Grand potential of free fermions on the stacked checkerboard lattice at T = 1/2

The infinite stacked checkerboard lattice has sites A and B in each cell (r₁,r₂,r₃). The bonds are A–A(1,0,0), A–A(0,0,1), A–B, A–B(1,0,0), A–B(0,−1,0), A–B(1,−1,0), B–B(0,1,0), B–B(0,0,1) and their translates, where a bare letter means cell 0. Spinless fermions hop with the one-particle matrix h, whose elements are −1 on every bond, at zero chemical potential. With Boltzmann's constant 1, bound W = −T ln 2 − Ω, where Ω is the grand potential per site.

Bounds are rounded outwards (lower ones down, upper ones up), and the gaps between them come from the printed numbers.

Over h's eigenvalues ε, Ω = ⟨ε⟩/2 − T⟨ln 2cosh(ε/2T)⟩. So W is the mean of g(x) = (1/2) ln cosh(√x) over the spectrum of x = h². As a sum of T ln(1 + x/ν²) over Matsubara frequencies ν, g has derivatives of alternating sign. The largest absolute row sum of h is 8, so x ≤ 64.

Summing the squares in a row of hᵏ gives the diagonal of h²ᵏ.
h²: 8×1² = 8; h⁴: 8² + 20×2² + 16×1² = 160; h⁶: 2×21² + 4×20² + 2×19² + 12² + 2×8² + 20×6² + 8×5² + 2×4² + 40×3² + 10×2² + 16×1² = 4844.

For k = 0, 1, …, the moments mₖ = ⟨xᵏ⟩ begin 1, 8, 160, 4844, 188864, 8469028, 410412028, 20852952800. The means of (64 − x)xᵏ begin 56, 352, 5396, 121152, 3618268, 131605764.

A Gauss, Radau or Lobatto rule replaces the spectrum by a few weighted nodes with the same moments up to order K, fixing none, one or both ends of x's range as nodes. The others are the roots of a polynomial that is orthogonal under the weight which vanishes at those ends. The rule integrates a Hermite interpolant of g, whose remainder has one sign, so rules with a node at 0 give lower bounds and the others upper bounds.
K = 1: Lobatto gives (7/8) g(0) + (1/8) g(64), so W ≥ 0.456.
   Gauss gives g(8), so W ≤ 1.070.
K = 2: Radau gives (3/5) g(0) + (2/5) g(20), so W ≥ 0.755.
   Radau gives (98/101) g(44/7) + (3/101) g(64) ≈ 0.883 + 0.109, so W ≤ 0.992.
K = 3: Lobatto gives 0.5162 g(0) + 0.4718 g(1349/88) + 0.01200 g(64) ≈ 0 + 0.760 + 0.044, so W ≥ 0.804.
   Gauss, from the roots of 8x² − 297x + 1096, gives 0.86657 g(4.1553) + 0.13343 g(32.970) ≈ 0.59019 + 0.33683, so W ≤ 0.928.
K = 4: Radau, from the roots of 822x² − 45992x + 422119, gives 0.4399 g(0) + 0.5138 g(11.57) + 0.04631 g(44.38) ≈ 0 + 0.696 + 0.138, so W ≥ 0.834.
   Radau, from the roots of 11142x² − 305320x + 845543, gives 0.7825 g(3.126) + 0.2106 g(24.28) + 0.006893 g(64) ≈ 0.432 + 0.446 + 0.025, so W ≤ 0.903.
K = 5: Lobatto, from the roots of 845543x² − 38743384x + 302897939, gives 0.40686 g(0) + 0.51728 g(10.00) + 0.071971 g(35.82) + 0.0038866 g(64) ≈ 0 + 0.639 + 0.190 + 0.014, so W ≥ 0.843.
   Gauss, from the roots of 185703x³ − 12726480x² + 182092979x − 320052364, gives 0.6630 g(2.040) + 0.30974 g(17.110) + 0.02729 g(49.38) ≈ 0.2622 + 0.5333 + 0.0864, so W ≤ 0.882.

Gaps are relative to the last row's midpoint, W ≈ 0.862, and some odd K are skipped.
K | W ≥ | W ≤ | gap/W
6 | 0.851 | 0.875 | 2.8%
7 | 0.855 | 0.870 | 1.7%
8 | 0.8585 | 0.8669 | 0.97%
10 | 0.8608 | 0.8640 | 0.37%
12 | 0.8616 | 0.8629 | 0.15%
14 | 0.86199 | 0.86250 | 0.059%
These rules and 14 exact moments took 0.3 s. The high-temperature series begins 2 − 20/3 + 2422/45 − 200668/315 ≈ −587.9, with growing terms. Over a range of T, K = 8 gives:
T | W ≥ | W ≤
2 | 0.427370 | 0.427371
1 | 0.66165 | 0.66200
1/2 | 0.8585 | 0.8669
1/4 | 0.975 | 1.011
1/8 | 1.034 | 1.095

Now reverse the hopping's sign on the A–B(0,−1,0) and B–B(0,0,1) bonds.
h²: 8×1² = 8; h⁴: 8² + 6×2² + 16×1² = 104; h⁶: 2×17² + 2×13² + 2×12² + 2×10² + 2×4² + 8×3² + 10×2² + 56×1² = 1604.
The moments become 1, 8, 104, 1604, 27040, 481868, …, first differing at m₂. With the same K for both models, it takes K = 4 to prove that this lowers Ω, by W ≥ 0.942 against the old bound, W ≤ 0.903.